A particle in a floor plan of eight rectangles

· · A · · ·
· · B · · ·
C D E F G H

The columns are 1, 4, 2, 1, 2 and 1 wide, and the rows, from the top, 1, 3 and 1 high. Bound the lowest eigenvalue λ of the continuum −∇² in the lettered region, with ψ = 0 on its walls. How much does λ rise when one rectangle is removed?

Bounds, including those on each rise, are rounded outwards (lower ones down, upper ones up). Gaps and rises come from the printed bounds.

Enlarging the region lowers λ, so the enclosing 11×5 box gives λ ≥ π²(1/121 + 1/25) ≥ 0.4763. Rounding it into a disc of the same area 19 also lowers it (Faber–Krahn), so λ ≥ 2.4048²π/19 ≥ 0.9562. Along a wall-to-wall chord of length ℓ, the kinetic energy is at least π²/ℓ² per unit probability. Summed over the axis-parallel chords through a point, 1/ℓ² is 1/121 + 1/25 = 146/3025 in E; 1/25 + 1/4 = 29/100 in A and B; 1/121 + 1 = 122/121 in C, D, F, G and H. So λ ≥ 146π²/3025 ≥ 0.4763.

The inscribed 2×5 rectangle ABE gives λ ≤ 29π²/100 ≤ 2.863. A better trial state mixes the normalized ground states of two rectangles, each extended by zero: u₁ on ABE (2×5, level 2.863) and u₂ on CDEFGH (11×1, level 9.952). Where they overlap, (∫uᵢuⱼ, ∫∇uᵢ·∇uⱼ) is (0.0929, 0.0443) for u₁u₂. These are rounded to the safe side, and ψ = 25u₁ + u₂ has ∫ψ² ≥ 630.645 and ∫|∇ψ|² ≤ 1801.542, so λ ≤ 2.857.

Hersch's method gives each shared edge its own number p, and adds p∫ψ² over that edge to the energy on one side and −p∫ψ² on the other, which changes nothing in total. Each rectangle then separates into intervals with these Robin coefficients at their ends (∞ at walls), and λ is at least the lowest rectangle's level. The table gives each interval's two coefficients and its ground state, with rounded constants and coordinates measured within the rectangle, and adds up the exact levels, each rounded down.

rectangle | x ends: ground state | y ends: ground state | level ≥
A | (∞, ∞): sin(πx/2) | (−0.89, ∞): sin(0.568(1−y)) | 2.467 + 0.322 = 2.789
B | (∞, ∞): sin(πx/2) | (0.46, 0.89): sin(0.564(3−y) + 0.56) | 2.467 + 0.317 = 2.784
C | (∞, −2.68): sinh(2.65x) | (∞, ∞): sin(πy) | −7.042 + 9.869 = 2.827
D | (2.68, −2.66): sinh(2.66x + 2.8) | (∞, ∞): sin(πy) | −7.076 + 9.869 = 2.793
E | (2.66, 2.66): sin(1.16x + 0.41) | (∞, −0.46): sin(1.21y) | 1.344 + 1.455 = 2.799
F | (−2.66, 2.66): exp(−2.66x) | (∞, ∞): sin(πy) | −7.076 + 9.869 = 2.793
G | (−2.66, 2.68): sinh(2.66(2−x) + 2.8) | (∞, ∞): sin(πy) | −7.076 + 9.869 = 2.793
H | (−2.68, ∞): sinh(2.65(1−x)) | (∞, ∞): sin(πy) | −7.042 + 9.869 = 2.827

Hence λ ≥ 2.784, set by B. Subdividing tightens this. Each row below uses the optimal p on its grid for the lower bound, and Rayleigh–Ritz with piecewise biquadratic functions for the upper one. Graded parts grow as 1:3:5:… from both ends.

parts per side | numbers p | functions | lower | upper | gap/upper | time
1 | 7 | 15 | 2.786 | 2.866 | 2.8% | 6 ms
2 equal | 46 | 93 | 2.792 | 2.845 | 1.9% | 20 ms
4 equal | 220 | 441 | 2.806 | 2.825 | 0.67% | 30 ms
8 equal | 952 | 1905 | 2.8137 | 2.8222 | 0.30% | 0.1 s
8 graded | 952 | 1905 | 2.8178 | 2.8214 | 0.13% | 0.1 s
16 graded | 3952 | 7905 | 2.82008 | 2.82107 | 0.035% | 0.5 s

The certificate's 2.784 closes 98% of the gap between Faber–Krahn's 0.9562 and the upper bound 2.82107.

Removing a rectangle can only raise λ. The same method encloses the new level, here for four of the rectangles, favouring the well-occupied ones, beside the (uncertified) probability that each held before. Rises are measured from [2.82008, 2.82107].

removed | probability | lower | upper | rise
A | 4.2% | 3.005 | 3.009 | 6.5% to 6.7%
B, which cuts off A | 88% | 9.951 | 9.952 | 252% to 253%
D, which cuts off C | <0.1% | 2.841 | 2.843 | 0.70% to 0.82%
E, which cuts off AB and CD | 7.4% | 3.084 | 3.085 | 9.3% to 9.4%